Sturmian bounds for H₇⁶⁺ as a piece of the body-centred cubic lattice

Nuclei 1–7, each of charge 1, are fixed at (0,1,1), (1,0,2), (1,2,0), (2,1,1), (3,0,2), (3,2,2) and (4,1,1), in units of 1.5/√3. An electron in ℝ³, at distances r₁, …, r₇ from them, has H = −½Δ − 1/r₁ − … − 1/r₇ in atomic units. We enclose its ground energy E.

Bounds are rounded outwards (lower ones down, upper ones up), and the ratios Mv/v up for E's lower bound and down for its upper one. Gaps and percentages of −E come from the printed bounds.

The point group is C₁, and no two sites are equivalent. The table gives the distances Rᵢⱼ, the potential of the other charges Zⱼ, and ⟨H⟩ (rounded up) in each nucleus's own 1s orbital. Distances, overlaps and matrices are shown rounded, but used unrounded.
site | to 1 | to 2 | to 3 | to 4 | to 5 | to 6 | to 7 | Σ Zⱼ/Rᵢⱼ | 1s energy
1 | 0 | 1.5 | 1.5 | 1.73 | 2.87 | 2.87 | 3.46 | 2.90 | −3.17
2 | 1.5 | 0 | 2.45 | 1.5 | 1.73 | 2.45 | 2.87 | 3.08 | −3.33
3 | 1.5 | 2.45 | 0 | 1.5 | 3 | 2.45 | 2.87 | 2.83 | −3.13
4 | 1.73 | 1.5 | 1.5 | 0 | 1.5 | 1.5 | 1.73 | 3.82 | −3.89
5 | 2.87 | 1.73 | 3 | 1.5 | 0 | 1.73 | 1.5 | 3.17 | −3.39
6 | 2.87 | 2.45 | 2.45 | 1.5 | 1.73 | 0 | 1.5 | 3.08 | −3.33
7 | 3.46 | 2.87 | 2.87 | 1.73 | 1.5 | 1.5 | 0 | 2.90 | −3.17
Site 4 gives E ≤ −3.89, and merging all 7 units of charge gives E ≥ −24.5.

In the inner product of −½Δ + k²/2, k/rᵢ = Σₙ Pᵢₙ/n, where Pᵢₙ projects on the n² Sturmians of shell n about site i (hydrogen orbitals, all with exponent k). So H ≥ −k²/2 exactly when K = Σ ZᵢPᵢₙ/n is at most k (Birman–Schwinger). Past shell N, replacing 1/n by 1/(N+1) raises K and gives a lower bound on E, while replacing it by 0 gives an upper bound. As Σₙ Pᵢₙ = 1, either leaves a finite matrix.

For N = 1, K ≤ 3.5 + ½Σ ZᵢPᵢ₁, and that sum's nonzero eigenvalues are those of Mᵢⱼ = S(Rᵢⱼ)Zⱼ, with the overlap S(R) = (1+kR)e^(−kR). For a positive v, the top one lies between the least and greatest (Mv)ᵢ/vᵢ (Collatz–Wielandt). At k = 4.1, S(1.5) = 0.015, S(1.73) = 0.0067 and the rest are under 0.0005. Here are M and a v:
M | 1 | 2 | 3 | 4 | 5 | 6 | 7 | v | Mv/v
1 | 1 | 0.015 | 0.015 | 0.007 | <0.001 | <0.001 | <0.001 | 1 | 1.038
2 | 0.015 | 1 | <0.001 | 0.015 | 0.007 | <0.001 | <0.001 | 1 | 1.039
3 | 0.015 | <0.001 | 1 | 0.015 | <0.001 | <0.001 | <0.001 | 1 | 1.032
4 | 0.007 | 0.015 | 0.015 | 1 | 0.015 | 0.015 | 0.007 | 1 | 1.075
5 | <0.001 | 0.007 | <0.001 | 0.015 | 1 | 0.007 | 0.015 | 1 | 1.045
6 | <0.001 | <0.001 | <0.001 | 0.015 | 0.007 | 1 | 0.015 | 1 | 1.039
7 | <0.001 | <0.001 | <0.001 | 0.007 | 0.015 | 0.015 | 1 | 1 | 1.038
So K ≤ 3.5 + 1.075/2 ≤ 4.1, and E ≥ −8.405.
For the upper bound, K ≥ Σ ZᵢPᵢ₁. At k = 1.85, S(1.5) = 0.235, S(1.73) = 0.171, S(2.45) = 0.060, S(2.87) = 0.031, S(3) = 0.025 and S(3.46) = 0.012. Here are M and a v:
M | 1 | 2 | 3 | 4 | 5 | 6 | 7 | v | Mv/v
1 | 1 | 0.235 | 0.235 | 0.171 | 0.031 | 0.031 | 0.012 | 18 | 1.870
2 | 0.235 | 1 | 0.060 | 0.235 | 0.171 | 0.060 | 0.031 | 21 | 1.860
3 | 0.235 | 0.060 | 1 | 0.235 | 0.025 | 0.060 | 0.031 | 17 | 1.880
4 | 0.171 | 0.235 | 0.235 | 1 | 0.235 | 0.235 | 0.171 | 30 | 1.853
5 | 0.031 | 0.171 | 0.025 | 0.235 | 1 | 0.171 | 0.235 | 23 | 1.856
6 | 0.031 | 0.060 | 0.060 | 0.235 | 0.171 | 1 | 0.235 | 21 | 1.870
7 | 0.012 | 0.031 | 0.031 | 0.171 | 0.235 | 0.235 | 1 | 19 | 1.888
So K reaches 1.853 ≥ 1.85, and E ≤ −1.71125.

More shells, with k tuned, give these bounds in interval arithmetic.
N | functions | tail 7/(N+1) | lower | upper | gap/(−E) | time
1 | 7 | 7/2 | −8.11 | −1.72 | 149% | 30 ms
2 | 35 | 7/3 | −5.05 | −2.74 | 54% | 30 ms
3 | 98 | 7/4 | −4.45 | −3.58 | 20% | 30 ms
4 | 210 | 7/5 | −4.33 | −4.07 | 6.1% | 60 ms
6 | 637 | 1 | −4.297 | −4.263 | 0.79% | 0.3 s
8 | 1428 | 7/9 | −4.290 | −4.276 | 0.33% | 1.9 s
9 | 1995 | 7/10 | −4.2882 | −4.2783 | 0.23% | 3.7 s
From N = 6 to 9 the gap falls like N^−3.0. The upper bound passes site 4's −3.89 by N = 4. An uncertified Ritz calculation in 337 Gaussians gives −4.2845.

A cut only misprices the weight beyond it. Here, uncertified, are the N = 9 trial state's weights ⟨Pᵢₙ⟩ in percent, the Gaussians' ⟨1/rᵢ⟩ = −∂E/∂Zᵢ, and the same derivative of the N = 2 lower bound.
site | n=1 | 2 | 3 | 4 | 5 | 6 | n>6 | ⟨1/rᵢ⟩ | at N=2
1 | 4.1 | 13.9 | 27.9 | 29.4 | 16.2 | 5.5 | 3.0 | 0.572 | 0.995
2 | 8.9 | 23.8 | 35.6 | 23.8 | 5.6 | 0.9 | 1.4 | 0.712 | 1.08
3 | 4.0 | 14.5 | 30.3 | 31.4 | 14.6 | 3.1 | 2.1 | 0.583 | 0.973
4 | 42.2 | 39.3 | 15.2 | 2.3 | 0.3 | 0.2 | 0.5 | 1.20 | 1.53
5 | 12.0 | 28.3 | 35.2 | 18.3 | 3.8 | 1.1 | 1.3 | 0.775 | 1.20
6 | 9.7 | 25.6 | 36.2 | 21.5 | 4.7 | 1.0 | 1.3 | 0.732 | 1.13
7 | 5.5 | 18.0 | 32.6 | 27.5 | 11.0 | 3.1 | 2.3 | 0.626 | 1.08
So ⟨−½Δ⟩ ≈ −4.285 + 0.572 + 0.712 + 0.583 + 1.20 + 0.775 + 0.732 + 0.626 ≈ 0.92. Cutting only some sites from 6 shells to 2 drops the lower bound from −4.297 to −4.430 for {1} (3.1% of −E), −4.415 for {3} (2.8%), −4.401 for {7} (2.4%), −4.366 for {2} (1.6%), −4.360 for {6} (1.5%), −4.352 for {5} (1.3%) and −4.307 for {4} (0.23%).

Taking one nucleus away, with the others fixed, releases its repulsion less the rise in E:
removed | N | new E | repulsion lost | net energy released
1 | 7 | [−3.785, −3.767] | [2.8956, 2.8957] | [2.374, 2.403]
2 | 7 | [−3.670, −3.650] | [3.0753, 3.0754] | [2.437, 2.468]
3 | 7 | [−3.766, −3.748] | [2.8313, 2.8314] | [2.291, 2.320]
4 | 7 | [−3.298, −3.274] | [3.8213, 3.8214] | [2.807, 2.842]
5 | 9 | [−3.6275, −3.6184] | [3.1695, 3.1696] | [2.499, 2.519]
6 | 9 | [−3.6526, −3.6432] | [3.0753, 3.0754] | [2.430, 2.450]
7 | 7 | [−3.741, −3.724] | [2.8956, 2.8957] | [2.331, 2.359]
Losing nucleus 4 provably releases most among these.